Freezing one spin at a time: a lower bound for a C₁₀H₁₀ non-Kekulé diradical with one triangle in the Hubbard model

The molecule is C₁₀H₁₀, with the SMILES [CH2]C(=C)C=C([CH2])C=C1C=C1. Its 10 carbons, numbered in that order, have one π orbital each, and the 10 bonds are 1–2–3, 4–5–6, 7–8–9–10, 2–4, 5–7 and 8–10. The Hamiltonian is H = −t Σ hᵢⱼ + U Σ nᵢ↑nᵢ↓, where hᵢⱼ = Σσ (c†ᵢσ cⱼσ + h.c.) hops along a bond. Here t = 1 and U = 1, so energies are in units of t.

We bound E₀, the lowest energy of this finite lattice model with 10 π electrons, from below using only 10×10 matrices.

Bounds are rounded outwards (lower ones down, upper ones up), unless marked “about”. Gaps and percentages come from the printed numbers.

The Hückel levels are −2.272, −1.927, −1.385, −0.221, 0 (twice), 1, 1.107, 1.626 and 2.071, so 10 free electrons leave an open shell, with two in the two orbitals at 0. Minimizing the one-body part and the interaction separately gives about −11.61. From above, the best determinant found, with Sᶻ = 1, gives −9.341 and a Lanczos vector of spin 1 over 63,504 determinants gives E₀ ≤ −9.475, a correlation energy of 0.134.

Every multiplet has a state with five electrons of each spin. Write H = H↑ + H↓, where H↑ has the up spins' one-body terms and half of the interaction. The down electrons don't move in H↑ (a Falicov–Kimball model), so its minimum is found by freezing them on five atoms, raising those by 0.5, and filling the lowest five levels. H↓ has the same minimum. There are 252 patterns, in 132 symmetry classes, and all were bounded in interval arithmetic in 0.01 s. These are the lowest eight and the highest two. A bond is cut if just one of its ends holds a frozen electron.

frozen on | equivalent patterns | bonds cut | moving electrons there | energy ≥
{1, 3, 8, 9, 10} | 1 | 3 | 1.64 | −4.9379
{1, 3, 5, 8, 9} | 2 | 8 | 1.62 | −4.9205
{1, 3, 5, 9, 10} | 1 | 7 | 1.66 | −4.9142
{1, 5, 8, 9, 10} | 2 | 5 | 1.68 | −4.9115
{4, 6, 8, 9, 10} | 1 | 4 | 1.72 | −4.9023
{1, 2, 8, 9, 10} | 2 | 3 | 1.71 | −4.9002
{1, 2, 3, 8, 9} | 2 | 4 | 1.74 | −4.8885
{1, 2, 5, 8, 9} | 4 | 8 | 1.67 | −4.8852
{1, 2, 3, 4, 6} | 1 | 2 | not unique | −4.5341
{1, 3, 4, 6, 7} | 1 | 7 | not unique | −4.4789

With {1, 3, 8, 9, 10} frozen, the filled levels are −2.057, −1.669, −1.220, −0.099 and 0.108, and the next is 0.500. Before rounding, the filled levels add up to the table's first energy, so E₀ ≥ 2×(−4.9379) = −9.8758. That closes 81% of the distance from −11.61 to the upper bound and leaves 299% of the correlation energy.

Nothing yet makes the frozen and the moving electrons share one density, as the two spins do at Sᶻ = 0 in any multiplet. Adding Σ wᵢ(nᵢ↑ − nᵢ↓) to H↑ and subtracting it from H↓ leaves H unchanged, and keeps the halves mirror images. A moving electron now pays wᵢ and a frozen one −wᵢ. The table gives mean densities per spin and atom for the pattern above, each rounded on its own, and tuned values of w, with w₁ = 0.

equivalent atoms | frozen | moving | trial state | w
1, 3 | 1 | 0.25 | 0.51 | 0
2 | 0 | 0.56 | 0.50 | −0.04
4 | 0 | 0.75 | 0.52 | 0.03
5 | 0 | 0.50 | 0.51 | −0.04
6 | 0 | 0.79 | 0.54 | −0.01
7 | 0 | 0.75 | 0.64 | 0.04
8 | 1 | 0.38 | 0.45 | −0.08
9, 10 | 1 | 0.38 | 0.41 | −0.12

lowest patterns now | bonds cut | filled levels' sum ≥ | Σw over the pattern | energy ≥
{2, 4, 6, 7, 9} | 8 | −4.9106 | −0.1 | −4.8106
{1, 2, 4, 6, 7} | 5 | −4.7860 | 0.02 | −4.8060
{2, 4, 5, 6, 7} | 3 | −4.8259 | −0.02 | −4.8059
{1, 4, 6, 7, 9} | 8 | −4.8657 | −0.06 | −4.8057
{1, 3, 5, 7, 9} | 7 | −4.9243 | −0.12 | −4.8043
{1, 3, 5, 8, 9} | 8 | −5.0414 | −0.24 | −4.8014

So E₀ ≥ 2×(−4.8106) = −9.6212, and the gap shrinks by 64%, to 109% of the correlation energy. For other U and electron numbers N the same steps give:

U | N | a lowest pattern at w = 0 | bonds cut | E₀ ≥ | with tuned w | E₀ ≤ (determinant)
−4 | 10 | {2, 4, 6, 7, 9} | 8 | −26.166 | −25.985 | −24.194
0.5 | 10 | {1, 3, 8, 9, 10} | 3 | −10.720 | −10.578 | −10.464
2 | 10 | {1, 3, 5, 8, 9} | 8 | −8.367 | −8.013 | −7.192
4 | 10 | {1, 3, 5, 8, 9} | 8 | −6.166 | −5.840 | −4.253
8 | 10 | {1, 3, 5, 8, 9} | 8 | −3.760 | −3.600 | −2.221
16 | 10 | {1, 3, 5, 8, 9} | 8 | −1.997 | −1.952 | −1.121
1 | 8 | {1, 3, 4, 9} | 6 | −10.657 | −10.265 | −9.959
1 | 12 | {2, 5, 7, 8, 9, 10} | 5 | −8.801 | −7.937 | −7.773